Glauber dynamics of the Ising ferromagnet on the kagome lattice

Every site of the kagome lattice (each site has 4 neighbours) has a spin + or −. A configuration's weight has a factor 5/3 per bond with equal spins. At rate 1 each site is redrawn given the rest. Bound the generator's least nonzero decay rate Δ, for all large periodic systems whose sides are multiples of 6 cells.

All bounds and ranges are rounded outwards (lower limits down, upper ones up). The percentage width comes from the printed bounds.

Dobrushin's bound. A one-site difference between two coupled copies heals at rate 1. It spreads to a neighbour no faster than its influence, the total variation by which it changes that neighbour's law. So Δ ≥ 1 − Σ influence. Throughout, outside neighbours are treated as independent, even if shared or adjacent, which only adds cases. A site's law, as one neighbour (the partner) changes, with one row for each value of its odds:
other neighbours | odds +:− without the partner | P(+) if the partner is +, − | influence
+++ | 125:27 | 625/706, 25/34 | 900/6001
++− | 5:3 | 25/34, 1/2 | 4/17
+−− | 3:5 | 1/2, 9/34 | 4/17
−−− | 27:125 | 9/34, 81/706 | 900/6001
Here 1 − (4·4/17) gives Δ ≥ 1/17.

Pairs. Minus the generator is a sum H of projectors hₓ = 1 − (conditional average over site x), which commute unless adjacent, so H² ≥ H + Σ{h,h′} over bonds. Also {h,h′} ≥ −c(h + h′), with c the two sites' maximal correlation given the rest. The largest distinct values:
their odds without each other | joint weights | c²
5:3, 5:3 | [[25,9], [9,9]] | 144²/(34·18·34·18) = 16/289
So the largest c equals the largest influence, and this gains nothing on Dobrushin.

The coefficient of h may depend on the other sites, which h leaves alone. An exact check shows {h,h′} + ah + a′h′ ≥ 0 with these a, listed by the site's odds without its partner, for partner +, −:
125:27 → 0.226, 0.139; 5:3 → 0.255, 0.226; 27:125 → 0.139, 0.226; 3:5 → 0.226, 0.255
Over its bonds, a site's a add up to 4·0.226 = 0.904 amid ++++; 0.139 + 3·0.255 = 0.904 amid +++−; 2·0.226 + 2·0.226 = 0.904 amid ++−−; 0.139 + 3·0.255 = 0.904 amid +−−−; 4·0.226 = 0.904 amid −−−−. The largest possible sum is 0.904, so Δ ≥ 0.096.

Clusters. A semidefinite program shares the products in H² among the bonds and the connected sets of k sites, so that each set's Σb{h,h′} + Σah is ≥ 0 for every boundary. Then Δ ≥ 1 − Σa, summed over the sets that contain a site.
k | shapes | boundary cases | Δ ≥ (each a constant) | Δ ≥ (each a depends on the neighbours) | unknowns in the latter | seconds
2 | 1 | 10 | 0.0588 | 0.0989 | 8 | 0.01
3 | 2 | 50 | 0.0588 | 0.144 | 37 | 0.08
4 | 2 | 136 | 0.110 | 0.153 | 68 | 0.9
5 | 4 | 517 | 0.124 | 0.160 | 154 | 40
Without the positive products of non-neighbours, k = 5 gives 0.156.

Upper bound. Δ ≤ ⟨H²⟩/⟨H⟩ for any test function. Take Σεₓuₓ, with u = 1, −1 on +, − and ε of one sign. With dₓ = hₓuₓ, the ratio is 1 + 2Σ_bonds Re(ε*ε′)⟨dd′⟩/Σ_sites |ε|²⟨d²⟩. Each average lies between its extremes over all boundary conditions of a surrounding patch:
patch | ⟨d²⟩ | ⟨dd′⟩ | Δ ≤
7 sites (0.01 s) | 0.643 to 0.806 | −0.165 to −0.122 | 0.395
10 sites (0.01 s) | 0.672 to 0.785 | −0.16 to −0.131 | 0.333
14 sites (0.03 s) | 0.701 to 0.766 | −0.159 to −0.137 | 0.285
20 sites (0.7 s) | 0.718 to 0.753 | −0.155 to −0.144 | 0.236
Per cell, the last is 1 + (−12·0.144)/(3·0.753). So 0.160 ≤ Δ ≤ 0.236, a width of 32% of the upper bound.